Weighted clusters for the spin-1 bilinear-biquadratic model on the rhombus-decorated square lattice, b = −1

Spins 1 sit on the infinite square lattice with every bond replaced by two paths of two bonds. Its 2D cell has five sites (A, B1 to B4), and B1(0,1) is B1 shifted by (0,1) cells. Each cell's eight bonds are equivalent, with J = 1: A–B1, A–B1(0,1), A–B2, A–B2(1,0), A–B3, A–B3(−1,0), A–B4, A–B4(0,1).
H = Σ J [Sᵢ·Sⱼ + b (Sᵢ·Sⱼ)²] counts each bond once, with b = −1 and ħ = 1. Bound the ground-state energy per site, e.

Bounds are rounded outwards (lower ones down, upper ones up). Gaps and percentages come from the printed numbers.

Let c be the mean of ⟨S·S⟩ over the bonds and q that of ⟨(S·S)²⟩ over the bonds. Then e = 1.6 c − 1.6 q. One bond has S·S = −2, −1, 1 at total spin 0, 1, 2, with levels −6, −2, 0. Term by term, e ≥ −(8/5) × 6 = −9.6000.

Any state bounds e from above. These repeat a unit along the given cell vectors, perhaps with commuting or disjoint gates on top, so that interval arithmetic can evaluate them on the infinite lattice.
optimized unit | repeated by | e ≤
five unentangled spins | (1,0) (0,1) | −4.8 + 10⁻⁶
one 10-site cluster | (1,1) (1,−1) | −5.0831
one 10-site cluster joined by two 3-site gates | (1,0) (0,2) | −5.1886

For Anderson's cluster bound, spread one cell's total couplings, 8 for c and −8 for q, over the matching terms in a cluster, to make an operator W. Averaged over its symmetry copies, ⟨W⟩ = 5e in the ground state, so e ≥ λ/5 for its lowest eigenvalue λ. The weights can be tuned, and other terms added with weights that cancel over equivalent places, since neither changes that average. These are six of 46 clusters tried with tuned weights, each the best trade-off of bound and simplicity in its size range, except V, picked as a weaker contrast:
I, A with three of its eight neighbours: A, B1, B2, B2(1,0)
II, A with four of its eight neighbours: A, B1, B2, B2(1,0), B1(0,1)
III, a bond with five of its eight neighbours: A, B1, B4(0,1), B3, B3(−1,0), B2, B2(1,0)
IV, A with seven of its eight neighbours: A, B1, B2, B2(1,0), B1(0,1), B3, B3(−1,0), B4
V, an octagon: A, B1, A(0,−1), B3(0,−1), A(1,−1), B1(1,0), A(1,0), B3
VI, A with its eight neighbours: A, B1, B2, B3, B4, B1(0,1), B2(1,0), B3(−1,0), B4(0,1)

The table has certified lower bounds on e, with the number of free weights in brackets. The gap is from a row's best bound to the best trial state's energy, relative to 3.0553, that state's depth below the infinite-temperature energy −32/15.
cluster | sites | bonds | equal weights | tuned weights | added pair terms | added four-site terms | gap | seconds
I | 4 | 3 | −6.1774 | −6.1774 (2) | none free | none free | 32% | <0.1
II | 5 | 4 | −5.8084 | none free | none free | none free | 20% | 0.1
III | 7 | 6 | −5.4556 | −5.4556 (2) | −5.4556 (4) | −5.4556 (7) | 8.7% | 0.2
IV | 8 | 7 | −5.3578 | −5.3578 (8) | −5.3578 (24) | −5.3578 (99) | 5.5% | 0.6
V | 8 | 8 | −6.5286 | none free | none free | none free | 44% | 0.1
VI | 9 | 8 | −5.2854 | none free | none free | not run | 3.2% | 0.3
The 7 sites of III beat the 8 of V by 1.073.

Number the sites of VI from 1 to 9. Equal weights put 1 for c on 1–2, 1–3, 1–4, 1–5, 1–6, 1–7, 1–8, 1–9; −1 for q on 1–2, 1–3, 1–4, 1–5, 1–6, 1–7, 1–8, 1–9. For total Sᶻ = 5, 6, 7, 8, 9, W's lowest levels are −26.4269, −26.4269, −26.4269, −9.0000, 0.0000, and no other sector goes below the least of them. Interval Cholesky factorization proves W ≥ −26.4269, so e ≥ −5.2854.

So −5.2854 ≤ e ≤ −5.1886, which is 0.3886 to 0.4854 below the unentangled state's −4.8. Diagonalizing 10 sites with periods (1,1) (1,−1) gives an uncertified −5.2786.
uncertified mean | optimum of cluster VI | best trial state | difference × coefficient in e
c | −1.0967 | −1.0758 | 0.0334
q | 2.2067 | 2.1671 | 0.0634
The last column adds up to 0.0968, which is cluster VI's gap.

Retuning cluster IV, without added terms, at other values of b gives these bounds, beside its uncertified means:
b | e ≥ | c | q
−1.75 | −8.0572 | −1.08 | 2.26
−1.5 | −7.1549 | −1.09 | 2.25
−1.25 | −6.2549 | −1.10 | 2.25
−0.75 | −4.4648 | −1.12 | 2.23
−0.5 | −3.5772 | −1.13 | 2.21
0 | −1.8286 | −1.14 | 2.15
Used as a trial state at another b, the original ground state has energy e + (1.6 q)(b + 1), which can't be below that row's bound. Since e ≤ −5.1886, b = 0 gives q ≥ (−1.8286 + 5.1886)/1.6 ≥ 2.100 and b = −1.75 gives q ≤ (−8.0572 + 5.1886)/(−1.2) ≤ 2.391.